A lower bound worked in full for HBP with P–B–H at 90°, (3e, 3o)

The model geometry is linear, with these bond lengths in Å: B–P 1.73; B–H 1.19. From there the angle P–B–H is set to 90°. H is the Coulomb Hamiltonian of 3 electrons in the 3 natural orbitals of a ²A′ CASSCF/def2-SVP solution, with 9 inner orbitals (8 a′, 1 a″) kept full.

Orbitals (Cs labels; main atomic weights):
1 (a″): π(B–P); P 3p 72%, B 2p 28%
2 (a′): on B; B 2p 60%, B 2s 29%
3 (a″): π*(B–P); B 2p 68%, P 3p 27%

With E_pq = Σ_σ a†_pσ a_qσ, and leaving out the constant energy of the nuclei and inner orbitals, H = Σ h_pq E_pq + ½ Σ (pq|rs)(E_pq E_rs − δ_qr E_ps). The integrals below, rounded to whole millihartrees (mEh), define this finite model, whose lower bounds say nothing about the continuum. Those not related to them by permutation symmetry are zero.
h₁₁ = −992, h₂₂ = −945, h₃₃ = −774, h₁₃ = −24
(11|11) = 372, (22|22) = 455, (33|33) = 370, (11|22) = 282, (11|33) = 342, (22|33) = 340
(12|12) = 10, (13|13) = 86, (23|23) = 26
(11|13) = −29, (12|23) = 12, (13|22) = 69, (13|33) = 18

Enclose its lowest doublet energy E by a trial state and a certificate short enough to check.

Energy bounds are rounded outwards (lower ones down, upper ones up), and floors on eigenvalues and the certificate's constant are rounded down. Gaps come from the printed energies.

The determinant Φ with occupations |210⟩ has E₀ = 2h₁₁ + h₂₂ + (11|11) + 2(11|22) − (12|12) = −2003. These orthogonal functions have its spin:
E₃₁²Φ/2, with coupling to Φ (13|13) = 86, lies −2h₁₁ + 2h₃₃ − (11|11) + (33|33) − 2(11|22) + 2(22|33) + (12|12) − (23|23) = 534 above it
E₃₂E₂₁Φ, with squared norm 2 and coupling to Φ h₁₃ + (11|13) + (12|23) + (13|22) = 28
On Φ and these, H − E₀ has the lower triangle [0; 86, 534; 28, 39, 468]. The coefficients 1, −0.15, −0.04 give E ≤ −2003 − 14.8082/1.0257 ≤ −2017.43. Full CI, which is numerically exact, gives E ≤ −2017.901, so the correlation energy E₀ − E is 14.901 mEh.

On 3 electrons, H is a sum over pairs of K = (h + h′)/2 + v, where h and h′ act on the pair's two electrons and v is their repulsion. A doublet has on average 1.5 singlet and 1.5 triplet pairs. Each costs at least K's lowest eigenvalue for its spin (the D condition). The normalized pair 11 has 2×(−992)/2 + 372 = −620.0, and 12 has (−992 − 945)/2 + 282 ± 10. Here are K's blocks, as rounded lower triangles, each with a floor on its eigenvalues that was proved by exact elimination.
Singlet 11, 13, 22, 33: [−620.0; −58.0, −455.0; 10.0, 17.0, −490.0; 86.0, 8.5, 26.0, −404.0] ≥ −666.0
Singlet 12, 23: [−676.5; 69.0, −493.5] ≥ −699.7
Triplet 12, 23: [−696.5; −45.0, −545.5] ≥ −708.9
Triplet 13: −627.0
So E ≥ −1.5×699.7 − 1.5×708.9 = −2112.9, a gap of 638% of the correlation energy.

Holes give the Q condition. The full shell has the Fock elements F₁₁ = −992 + 372 + 2×282 − 10 + 2×342 − 86 = 532, F₂₂ = −945 + 455 + 2×282 − 10 + 2×340 − 26 = 718, F₃₃ = −774 + 370 + 2×342 − 86 + 2×340 − 26 = 848 and F₁₃ = 91, and the energy tr(h + F) = −613. Its 3 holes have −F for h and the same repulsion, and form 1.5 singlet and 1.5 triplet pairs.
Singlet 11, 13, 22, 33: [−160.0; −105.4, −262.0; 10.0, 17.0, −263.0; 86.0, −38.9, 26.0, −478.0] ≥ −502.9
Singlet 12, 23: [−333.0; 35.5, −417.0] ≥ −430.0
Triplet 12, 23: [−353.0; −11.5, −469.0] ≥ −470.2
Triplet 13: −434.0
So E ≥ −613 − 1.5×502.9 − 1.5×470.2 ≥ −2072.7, a gap of 368%.

Subtracting squares first does better. Let γ_pq = ⟨E_pq⟩ and Γ_pq,rs = Σ_στ ⟨a†_pσ a†_qτ a_sτ a_rσ⟩ = Γ_qp,sr = Γ_rs,pq in a real state, so that ⟨H⟩ = Σ h_pq γ_pq + ½ Σ (pr|qs) Γ_pq,rs. ‖B‖² is ⟨B†B⟩ summed over any spin components, P†_pq = a†_p↑a†_q↓ + a†_q↑a†_p↓ (one term if p = q), and σ_pq = a†_p σ a_q with Pauli's matrices.
s₁ = ‖P†₁₃ − 0.86P†₁₁ − 0.14P†₃₃‖² = 2.7592 − 1.7396γ₁₁ − 1.0196γ₃₃ + 2γ₁₃ + 0.3698Γ₁₁,₁₁ + Γ₁₃,₁₃ + Γ₁₃,₃₁ + 0.0098Γ₃₃,₃₃ − 1.72Γ₁₁,₁₃ + 0.1204Γ₁₁,₃₃ − 0.28Γ₁₃,₃₃
s₂ = ‖P†₂₂ + 0.04P†₁₁‖² = 1.0016 − 0.0016γ₁₁ − γ₂₂ + 0.0008Γ₁₁,₁₁ + 0.5Γ₂₂,₂₂ + 0.04Γ₁₁,₂₂
s₃ = ‖σ₁₃ + 0.22σ₃₃ − 0.16σ₃₁ − 0.08σ₂₂‖² = 0.0768γ₁₁ + 0.0192γ₂₂ + 3.1452γ₃₃ − 0.2112γ₁₃ − 2.0512Γ₁₃,₁₃ − 1.0256Γ₁₃,₃₁ − 0.0192Γ₂₂,₂₂ + 0.0352Γ₂₃,₂₃ + 0.0704Γ₂₃,₃₂ − 0.1452Γ₃₃,₃₃ + 0.96Γ₁₁,₃₃ + 0.2688Γ₁₂,₂₃ + 0.1344Γ₁₂,₃₂ − 1.1088Γ₁₃,₃₃
s₄ = ‖σ₃₃ − 0.21σ₁₃ + 0.03σ₃₁ + 0.01σ₂₂‖² = 0.0027γ₁₁ + 0.0003γ₂₂ + 3.1323γ₃₃ + 0.18γ₁₃ − 0.09Γ₁₃,₁₃ − 0.045Γ₁₃,₃₁ − 0.0003Γ₂₂,₂₂ − 0.02Γ₂₃,₂₃ − 0.04Γ₂₃,₃₂ − 3Γ₃₃,₃₃ + 0.0378Γ₁₁,₃₃ + 0.0072Γ₁₂,₂₃ + 0.0036Γ₁₂,₃₂ + 1.08Γ₁₃,₃₃

In ⟨H⟩ − 107.3s₁ − 136.9s₂ − 72s₃ − 2s₄, these coefficients change:
constant: −2.7592×107.3 − 1.0016×136.9 ≥ −433.19
γ₁₁: −992 + 1.7396×107.3 + 0.0016×136.9 − 0.0768×72 − 0.0027×2 ≈ −810.66
γ₂₂: −945 + 136.9 − 0.0192×72 − 0.0003×2 ≈ −809.48
γ₃₃: −774 + 1.0196×107.3 − 3.1452×72 − 3.1323×2 ≈ −897.32
γ₁₃: −48 − 2×107.3 + 0.2112×72 − 0.18×2 ≈ −247.75
Γ₁₁,₁₁: 186 − 0.3698×107.3 − 0.0008×136.9 ≈ 146.21
Γ₁₃,₁₃: 342 − 107.3 + 2.0512×72 + 0.09×2 ≈ 382.57
Γ₁₃,₃₁: 86 − 107.3 + 1.0256×72 + 0.045×2 ≈ 52.63
Γ₂₂,₂₂: 227.5 − 0.5×136.9 + 0.0192×72 + 0.0003×2 ≈ 160.43
Γ₂₃,₂₃: 340 − 0.0352×72 + 0.02×2 ≈ 337.51
Γ₂₃,₃₂: 26 − 0.0704×72 + 0.04×2 ≈ 21.01
Γ₃₃,₃₃: 185 − 0.0098×107.3 + 0.1452×72 + 3×2 ≈ 200.4
Γ₁₁,₁₃: −58 + 1.72×107.3 ≈ 126.56
Γ₁₁,₂₂: 10 − 0.04×136.9 ≈ 4.52
Γ₁₁,₃₃: 86 − 0.1204×107.3 − 0.96×72 − 0.0378×2 ≈ 3.89
Γ₁₂,₂₃: 24 − 0.2688×72 − 0.0072×2 ≈ 4.63
Γ₁₂,₃₂: 138 − 0.1344×72 − 0.0036×2 ≈ 128.32
Γ₁₃,₃₃: 36 + 0.28×107.3 + 1.1088×72 − 1.08×2 ≈ 143.72
Sharing each, unrounded, among its equal moments gives new integrals, and a new K.
Singlet 11, 13, 22, 33: [−518.24; 1.89, −418.79; 4.52, 16.97, −488.62; 3.89, 14.03, 26.00, −496.51] ≥ −518.92
Singlet 12, 23: [−518.07; 4.54, −494.88] ≥ −518.93
Triplet 12, 23: [−538.07; 0.10, −536.91] ≥ −538.08
Triplet 13: at least −524.06
So E ≥ −433.19 − 1.5×518.93 − 1.5×538.08 ≥ −2018.71, a gap of 5.4%, and with the short trial state −2018.71 ≤ E ≤ −2017.43.

What each square buys, with the weights optimized afresh each time:
square | E ≥ with those up to it | E ≥ with all but it
s₁ | −2078.4 | −2078.7
s₂ | −2030.2 | −2078.4
s₃ | −2019.9 | −2026.8
s₄ | −2018.7 | −2019.9

A semidefinite program over all squares of aa, a†a† and a†a (DQG) certifies −2018.537 (a gap of 4.3%, in 0.04 s). Adding T1 and T2′, the sums of two squares of cubic operators whose three-electron terms cancel, gives −2017.902 (exact but for rounding).